Josephson-coupled rotors on a graph of seven sites and seven bonds

Each site has an angle θᵢ of period 2π, with Lᵢ = −i∂/∂θᵢ and θᵢⱼ = θᵢ − θⱼ. Enclose the lowest eigenvalue E₀ of
  (a) H = 3L₁² + 3L₂² + L₃² + 3L₄² + L₅² + L₆² + 3L₇² − 20 cos θ₁₂ − 20 cos θ₁₃ − 20 cos θ₂₃ − 60 cos θ₃₄ − 6 cos θ₄₅ − 20 cos θ₅₆ − 6 cos θ₆₇
  (b) H = 3L₁² + 3L₂² + 3L₃² + L₄² + L₅² + L₆² + 3L₇² − 16 cos θ₁₂ − 16 cos θ₁₃ − 16 cos θ₂₃ − 40 cos θ₃₄ − 16 cos θ₄₅ − 12 cos θ₅₆ − 40 cos θ₆₇
  (c) H = L₁² + L₂² + L₃² + L₄² + 2L₅² + L₆² + 2L₇² − 16 cos θ₁₂ − 16 cos θ₁₃ − 20 cos θ₂₃ − 16 cos θ₃₄ − 20 cos θ₄₅ − 8 cos θ₅₆ − 20 cos θ₆₇
  (d) H = 2L₁² + 2L₂² + 2L₃² + 3L₄² + L₅² + 2L₆² + L₇² − 60 cos θ₁₂ − 12 cos θ₁₃ − 12 cos θ₂₃ − 60 cos θ₃₄ − 12 cos θ₄₅ − 40 cos θ₅₆ − 12 cos θ₆₇

Bounds are rounded outwards (lower ones down, upper ones up). Percentages come from the rounded numbers as printed.

(a) For positive ψ, the least value of Hψ/ψ is a lower bound (Barta). Take ln ψ = cos θ₁₂ + cos θ₁₃ + cos θ₂₃ + 2 cos θ₃₄ + (1/2) cos θ₄₅ + 2 cos θ₅₆ + (1/2) cos θ₆₇. With aᵢⱼ for its coefficients and sᵢ = Σⱼ aᵢⱼ, Lᵢ²ψ/ψ = Σⱼ aᵢⱼ cos θᵢⱼ − (Σⱼ aᵢⱼ sin θᵢⱼ)², and by Cauchy–Schwarz the square is at most sᵢΣⱼ aᵢⱼ sin²θᵢⱼ. The sites have s = 2, 2, 4, 5/2, 5/2, 5/2, 1/2. For H = Σ CᵢLᵢ² − Σ Jᵢⱼ cos θᵢⱼ, a bond with cosine c then contributes at least −aᵢⱼ(Cᵢsᵢ + Cⱼsⱼ)(1 − c²) − [Jᵢⱼ − aᵢⱼ(Cᵢ + Cⱼ)]c:
  1–2: −12(1 − c²) − 14c ≥ −193/12, at c = 7/12
  1–3, 2–3, 5–6: −10(1 − c²) − 16c ≥ −82/5, at c = 4/5
  3–4: −23(1 − c²) − 52c ≥ −52, at c = 1
  4–5: −5(1 − c²) − 4c ≥ −29/5, at c = 2/5
  6–7: −2(1 − c²) − 4c ≥ −4, at c = 1
Adding the minima, E₀ ≥ −1525/12 ≥ −127.0834.

For an upper bound, take cos⁶(θ₁₂/2) cos⁸(θ₁₃/2) cos¹⁰(θ₃₄/2) cos²(θ₄₅/2) cos⁸(θ₅₆/2) cos²(θ₆₇/2). These bonds form a tree, so their angles are independent. A power n has ⟨cos θ⟩ = n/(n + 1), and adds n²/(8n − 4) to ⟨L²⟩ at each end. A bond outside the tree has the product of these means along its path, as the sines average to 0. So ⟨H⟩ = 6·(9/11) + 4·(16/15) + 4·(25/19) + 4·(1/3) + 2·(16/15) + 4·(1/3) − 20·(6/7) − 20·(8/9) − 20·(6/7)·(8/9) − 60·(10/11) − 6·(2/3) − 20·(8/9) − 6·(2/3) ≤ −111.2430.

Hence −127.0834 ≤ E₀ ≤ −111.2430, a gap of 39% of the trial energy's height above the classical minimum (152 − 111.243 = 40.757).

(b) Take ln ψ = cos θ₁₂ + (1/2) cos θ₁₃ + (1/2) cos θ₂₃ + (3/2) cos θ₃₄ + (3/2) cos θ₄₅ + cos θ₅₆ + 2 cos θ₆₇. The sites have s = 3/2, 3/2, 5/2, 3, 5/2, 3, 2. The bonds give
  1–2: −9(1 − c²) − 10c ≥ −106/9, at c = 5/9
  1–3, 2–3: −6(1 − c²) − 13c ≥ −13, at c = 1
  3–4: −(63/4)(1 − c²) − 34c ≥ −34, at c = 1
  4–5: −(33/4)(1 − c²) − 13c ≥ −1765/132, at c = 26/33
  5–6: −(11/2)(1 − c²) − 10c ≥ −221/22, at c = 10/11
  6–7: −18(1 − c²) − 32c ≥ −290/9, at c = 8/9
Adding the minima, E₀ ≥ −1529/12 ≥ −127.4167.

For an upper bound, take cos⁶(θ₁₂/2) cos⁶(θ₁₃/2) cos⁸(θ₃₄/2) cos⁸(θ₄₅/2) cos⁶(θ₅₆/2) cos⁸(θ₆₇/2). So ⟨H⟩ = 6·(9/11) + 6·(9/11) + 4·(16/15) + 2·(16/15) + 2·(9/11) + 4·(16/15) − 16·(6/7) − 16·(6/7) − 16·(6/7)·(6/7) − 40·(8/9) − 16·(8/9) − 12·(6/7) − 40·(8/9) ≤ −112.6815.

Hence −127.4167 ≤ E₀ ≤ −112.6815, a gap of 34% of the trial energy's height above the classical minimum (156 − 112.6815 = 43.3185).

(c) Take ln ψ = (3/2) cos θ₁₂ + cos θ₁₃ + (3/2) cos θ₂₃ + cos θ₃₄ + (3/2) cos θ₄₅ + (1/2) cos θ₅₆ + (3/2) cos θ₆₇. The sites have s = 5/2, 3, 7/2, 5/2, 2, 2, 3/2. The bonds give
  1–2: −(33/4)(1 − c²) − 13c ≥ −1765/132, at c = 26/33
  1–3, 3–4: −6(1 − c²) − 14c ≥ −14, at c = 1
  2–3: −(39/4)(1 − c²) − 17c ≥ −2677/156, at c = 34/39
  4–5: −(39/4)(1 − c²) − (31/2)c ≥ −1241/78, at c = 31/39
  5–6: −3(1 − c²) − (13/2)c ≥ −13/2, at c = 1
  6–7: −(15/2)(1 − c²) − (31/2)c ≥ −31/2, at c = 1
Adding the minima, E₀ ≥ −96.4418.

For an upper bound, take cos¹⁰(θ₁₂/2) cos¹⁰(θ₂₃/2) cos⁸(θ₃₄/2) cos⁶(θ₄₅/2) cos⁴(θ₅₆/2) cos⁶(θ₆₇/2). So ⟨H⟩ = 2·(25/19) + 2·(25/19) + 2·(16/15) + 3·(9/11) + 3·(4/7) + 3·(9/11) − 16·(10/11) − 16·(10/11)·(10/11) − 20·(10/11) − 16·(8/9) − 20·(6/7) − 8·(4/5) − 20·(6/7) ≤ −86.8384.

Hence −96.4418 ≤ E₀ ≤ −86.8384, a gap of 33% of the trial energy's height above the classical minimum (116 − 86.8384 = 29.1616).

(d) Take ln ψ = (5/2) cos θ₁₂ + (1/2) cos θ₁₃ + (1/2) cos θ₂₃ + 2 cos θ₃₄ + (1/2) cos θ₄₅ + 2 cos θ₅₆ + cos θ₆₇. The sites have s = 3, 3, 3, 5/2, 5/2, 3, 1. The bonds give
  1–2: −30(1 − c²) − 50c ≥ −305/6, at c = 5/6
  1–3, 2–3: −6(1 − c²) − 10c ≥ −61/6, at c = 5/6
  3–4: −27(1 − c²) − 50c ≥ −1354/27, at c = 25/27
  4–5: −5(1 − c²) − 10c ≥ −10, at c = 1
  5–6: −17(1 − c²) − 34c ≥ −34, at c = 1
  6–7: −7(1 − c²) − 9c ≥ −277/28, at c = 9/14
Adding the minima, E₀ ≥ −175.2077.

For an upper bound, take cos¹⁰(θ₁₂/2) cos⁶(θ₁₃/2) cos⁸(θ₃₄/2) cos⁴(θ₄₅/2) cos¹⁰(θ₅₆/2) cos⁴(θ₆₇/2). So ⟨H⟩ = 4·(25/19) + 4·(9/11) + 5·(16/15) + 4·(4/7) + 3·(25/19) + 3·(4/7) − 60·(10/11) − 12·(6/7) − 12·(10/11)·(6/7) − 60·(8/9) − 12·(4/5) − 40·(10/11) − 12·(4/5) ≤ −161.2622.

Hence −175.2077 ≤ E₀ ≤ −161.2622, a gap of 30% of the trial energy's height above the classical minimum (208 − 161.2622 = 46.7378).